Rabi model with a Stark term: bounds on ⟨σz⟩

A doublet (σz = ±1, σ₊ = σ₋† = |↑⟩⟨↓|) couples to an untruncated oscillator a. In units of a's quantum,
H = a†a + 1.5σz − 0.25σz a†a + 0.2(a + a†)(σ₊ + σ₋).
Enclose ⟨σz⟩ in the lowest of the states that H connects to |0,↑⟩ (no quanta).

Bounds are rounded outwards (lower ones down, upper ones up), and pivots are rounded down. Widths come from the printed numbers.

aσ₋ annihilates |0,↑⟩, and a†σ₋ and a†σ₊ alternately generate |0,↑⟩, |1,↓⟩, |2,↑⟩, |3,↓⟩, |4,↑⟩, …. In this chain d(n) = ⟨n|H|n⟩ and β(n) = ⟨n−1|H|n⟩², counting sites from 0.
|2j,↑⟩: d(2j) = 2j + 1.5 − 0.25(2j) = 1.5j + 1.5, β(2j) = 0.04(2j).
|2j+1,↓⟩: d(2j+1) = (2j+1) − 1.5 + 0.25(2j+1) = 2.5j − 0.25, β(2j+1) = 0.04(2j+1).
Thus d = 1.5, −0.25, 3, 2.25, 4.5, 4.75, 6, 7.25, … and β = 0, 0.04, 0.08, 0.12, 0.16, 0.2, 0.24, 0.28, ….

The lowest state is a trial state for H + εσz, whose lowest level therefore obeys E(ε) ≤ E(0) + ε⟨σz⟩. So E(0) is needed from above, and E(±ε) from below. The state ψ = (11, −100, 9, −1) has Σψ² = 10203 and Σdψ² = 181.5 − 2500 + 243 + 2.25 = −2073.25, and the links subtract 2(1100√0.04 + 900√0.08 + 9√0.12) ≥ 955.3, so ⟨H⟩ ≤ (−2073.25 − 955.3)/10203 ≤ −0.2968. Its own value of σz, (121 − 10000 + 81 − 1)/10203 ≈ −0.960, is no bound.

For ε = 0.05, d(2j) = 1.5j + 1.55 and d(2j+1) = 2.5j − 0.3. For any weight q > 0, a link can lower the energy by at most qψ(n)² + (β/q)ψ(n−1)², by a completed square. So H ≥ diag R, with R(n) = d(n) − q(n) − β(n+1)/q(n+1) and q(0) = 0. The weights q(2j) = 0.64(2j) and q(2j+1) = 0.64(2j+1) give
R(2j) = 1.5j + 1.55 − 0.64(2j) − 0.0625 = 0.22j + 1.4875,
R(2j+1) = 2.5j − 0.3 − 0.64(2j+1) − 0.0625 = 1.22j − 1.0025.
Beyond site 3, R(n) ≥ R(5) = 1.4375 ≥ x = −0.3452, so there the pivots of H − x, eliminated inwards by p(n) = d(n) − x − β(n+1)/p(n+1), are at least q(n). From q(4) = 2.56, rounding down:
p(3): 2.5452 − 0.16/2.56 → 2.4827
p(2): 3.3952 − 0.12/2.4827 → 3.3468
p(1): 0.0452 − 0.08/3.3468 → 0.0212
p(0): 1.8952 − 0.04/0.0212 → 0.0084
All are positive, so E(0.05) ≥ −0.3452.

For ε = −0.05, d(2j) = 1.5j + 1.45 and d(2j+1) = 2.5j − 0.2. The same q gives R(2j) = 0.22j + 1.3875 and R(2j+1) = 1.22j − 0.9025. Beyond site 3, R(n) ≥ R(5) = 1.5375 ≥ x = −0.249, and from q(4) = 2.56:
p(3): 2.549 − 0.16/2.56 → 2.4865
p(2): 3.199 − 0.12/2.4865 → 3.1507
p(1): 0.049 − 0.08/3.1507 → 0.0236
p(0): 1.699 − 0.04/0.0236 → 0.004
So E(−0.05) ≥ −0.249.

Hence ⟨σz⟩ ≥ (−0.3452 + 0.2968)/0.05 = −0.968 and ⟨σz⟩ ≤ (−0.2968 + 0.249)/0.05 = −0.956. With more digits in the energies:
last site kept | ε | lower | upper | width/range of σz
1 | ±0.1 | −1.60 | −0.35 | 0.63
1 | ±0.01 | −7.2 | 5.2 | 6.2
1 | ±0.001 | −63 | 61 | 62
3 | ±0.1 | −0.9642 | −0.9569 | 0.0037
3 | ±0.01 | −0.9621 | −0.9596 | 0.0013
3 | ±0.001 | −0.970 | −0.952 | 0.0090
5 | ±0.1 | −0.9641 | −0.9570 | 0.0036
5 | ±0.01 | −0.96120 | −0.96050 | 3.5e-4
5 | ±0.001 | −0.960888 | −0.960816 | 3.6e-5

The curvature −E″(0) ≈ 0.070 adds about 0.070|ε| to the width at small ε, while errors in the energies are divided by |ε|. From the row with last site 5 and ε = ±0.001, −0.960888 ≤ ⟨σz⟩ ≤ −0.960816.